Order of two Bloch levels at Γ in a rectangular lattice with plane group p2mg

A particle in the infinite continuum has H = −∇² + V, with

V = −0.5 C₁ − 0.8 C₂ + 0.4 C₃
C₁ = cos y
C₂ = sin x sin y
C₃ = cos 2y

The coordinates are the phases bᵢ·r of the cell's reciprocal basis, so ∇² = ∂x² + 0.75∂y², with energies in units of ħ²b₁²/2m. Reciprocal vectors G = (h, j) have integer entries, and |G|² = h² + 0.75j².

At Bloch vector k = (0, 0), sector A is even under (x, y) → (−x + π, y) and (−x, −y). Sector B is even under (−x + π, y), and odd under (x + π, −y). Bound their lowest levels, E_A and E_B, and Δ = E_B − E_A.

Bounds are rounded outwards (lower ones down, upper ones up). Percentages, and bounds on Δ for this V, come from the printed numbers.

Term by term V ≥ −(0.5×1 + 0.8×1 + 0.4×1) = −1.7, and subdividing the cell proves V ≥ v = −1.26.

Sector A has symmetrized waves of kinetic energy 0, 0.75, 1.75, …, of which six are needed.

function | kinetic energy t | mean square
f₁ = 1 | 0 | 1
f₂ = cos y | 0.75 | 1/2
f₃ = sin x sin y | 1.75 | 1/4
f₄ = cos 2y | 3 | 1/2
f₅ = sin x sin 2y | 4 | 1/4
f₆ = cos 3y | 6.75 | 1/2

C₁f₁ = f₂
C₂f₁ = f₃
C₃f₁ = f₄
Vf₁ = −0.5 f₂ − 0.8 f₃ + 0.4 f₄
C₁f₂ = (1/2) f₁ + (1/2) f₄
C₂f₂ = (1/2) f₅
C₃f₂ = (1/2) f₂ + (1/2) f₆
Vf₂ = −0.25 f₁ + 0.2 f₂ − 0.25 f₄ − 0.4 f₅ + 0.2 f₆

So f₁ has energy θ = 0, and squared couplings (after normalization) w₂ = 0.5²/2 = 0.125, w₃ = 0.8²/4 = 0.16 and w₄ = 0.4²/2 = 0.08. Orthogonal to f₁ and f₂, H ≥ t + v ≥ 1.75 − 1.26 = 0.49. So E = −0.321 is a lower bound if the Schur complement of H − E on f₁ and f₂ is nonnegative. Each other function lowers that by at most the product of its couplings over t + v − E, which leaves [[a, b], [b, c]], with
a = 0.321 − 0.16/0.811 − 0.08/2.061 ≥ 0.0848
c = 0.6355 − 0.03125/2.061 − 0.04/3.061 − 0.02/5.811 ≥ 0.6038
|b| = |−0.25 + 0.05/2.061| ≤ 0.2258
As a > 0 and ac ≥ b², E_A ≥ −0.321. From above, f₁ + u f₂ has energy (−0.5 u + 0.475 u²)/(1 + 0.5 u²), and u = 0.47 gives E_A ≤ −0.117.

Sector B starts at t = 0.75, 1, 1.75, …, of which seven are needed.

function | t | mean square
g₁ = sin y | 0.75 | 1/2
g₂ = sin x | 1 | 1/2
g₃ = sin x cos y | 1.75 | 1/4
g₄ = sin 2y | 3 | 1/2
g₅ = sin x cos 2y | 4 | 1/4
g₆ = cos 2x sin y | 4.75 | 1/4
g₇ = sin 3y | 6.75 | 1/2

C₁g₁ = (1/2) g₄
C₂g₁ = (1/2) g₂ − (1/2) g₅
C₃g₁ = −(1/2) g₁ + (1/2) g₇
Vg₁ = −0.2 g₁ − 0.4 g₂ − 0.25 g₄ + 0.4 g₅ + 0.2 g₇
C₁g₂ = g₃
C₂g₂ = (1/2) g₁ − (1/2) g₆
C₃g₂ = g₅
Vg₂ = −0.4 g₁ − 0.5 g₃ + 0.4 g₅ + 0.4 g₆

Here θ = 0.75 − 0.2 = 0.55, and w₂ = 0.4² = 0.16, w₄ = 0.25² = 0.0625, w₅ = 0.4²/2 = 0.08 and w₇ = 0.2² = 0.04. Keeping g₁ and g₂, with E = 0.109 below 1.75 − 1.26:
a = 0.441 − 0.0625/1.631 − 0.08/2.631 − 0.04/5.381 ≥ 0.3648
c = 0.891 − 0.125/0.381 − 0.08/2.631 − 0.08/3.381 ≥ 0.5088
|b| = |−0.4 − 0.08/2.631| ≤ 0.4305
As a > 0 and ac ≥ b², E_B ≥ 0.109. From above, g₁ + u g₂ has energy (0.55 − 0.8 u + u²)/(1 + u²), and u = 0.58 gives E_B ≤ 0.317.

So far 0.226 ≤ Δ ≤ 0.638, which already puts A lower. Now let P project on a sector's n functions of least kinetic energy, listed above or not. Ritz's upper bound ignores the rest. Schur's lower bound keeps the couplings to them, but lowers V to −1.26 among them. Aronszajn's lowers W = V + 1.26 ≥ 0 to WP(PWP)⁻¹PW, and also bounds the second level, which Temple's inequality needs.

sector | n | Ritz (upper) | Schur | Aronszajn | Temple | (upper − best lower)/splitting | time
A | 1 | 0.00 | −0.74 | −0.63 | no bound | 138% | 3 ms
A | 3 | −0.200 | −0.243 | −0.238 | −0.286 | 8.3% | 2 ms
A | 7 | −0.2258 | −0.2281 | −0.2280 | −0.2373 | 0.48% | 3 ms
A | 16 | −0.2277273 | −0.2277286 | −0.2277286 | −0.2277446 | 0.00029% | 3 ms
B | 1 | 0.55 | −0.44 | −0.30 | no bound | 187% | 3 ms
B | 3 | 0.296 | 0.194 | 0.206 | −0.003 | 20% | 3 ms
B | 7 | 0.2289 | 0.2276 | 0.2276 | 0.2195 | 0.29% | 3 ms
B | 16 | 0.2278119 | 0.2278087 | 0.2278087 | 0.2277522 | 0.00070% | 3 ms

Hence 0.4555360 ≤ Δ ≤ 0.4555405, and A is lower. Among all the levels at this k (uncertified), E_A is band 1 and E_B is band 2.

First-order perturbation theory gives Δ = 0.55. Second order gives 0 − 0.125/0.75 − 0.16/1.75 − 0.08/3 ≈ −0.285 for A, which is provably too low, by about 13% of |Δ|. For B it gives 0.55 − 0.16/0.25 − 0.0625/2.25 − 0.08/3.25 − 0.04/6 ≈ −0.149, which is provably too low, by about 83% of |Δ|.

With λV in place of V, the two unrounded second-order sums predict Δ ≈ 0.75 − 0.2 λ − 0.4143 λ².

λ | predicted | certified Δ
−1 | 0.536 | [0.746, 0.747]
0.25 | 0.674 | [0.681, 0.682]
0.5 | 0.546 | [0.601, 0.602]
1 | 0.136 | [0.455, 0.456]
2 | −1.31 | [0.252, 0.253]
4 | −6.68 | [0.0801, 0.0802]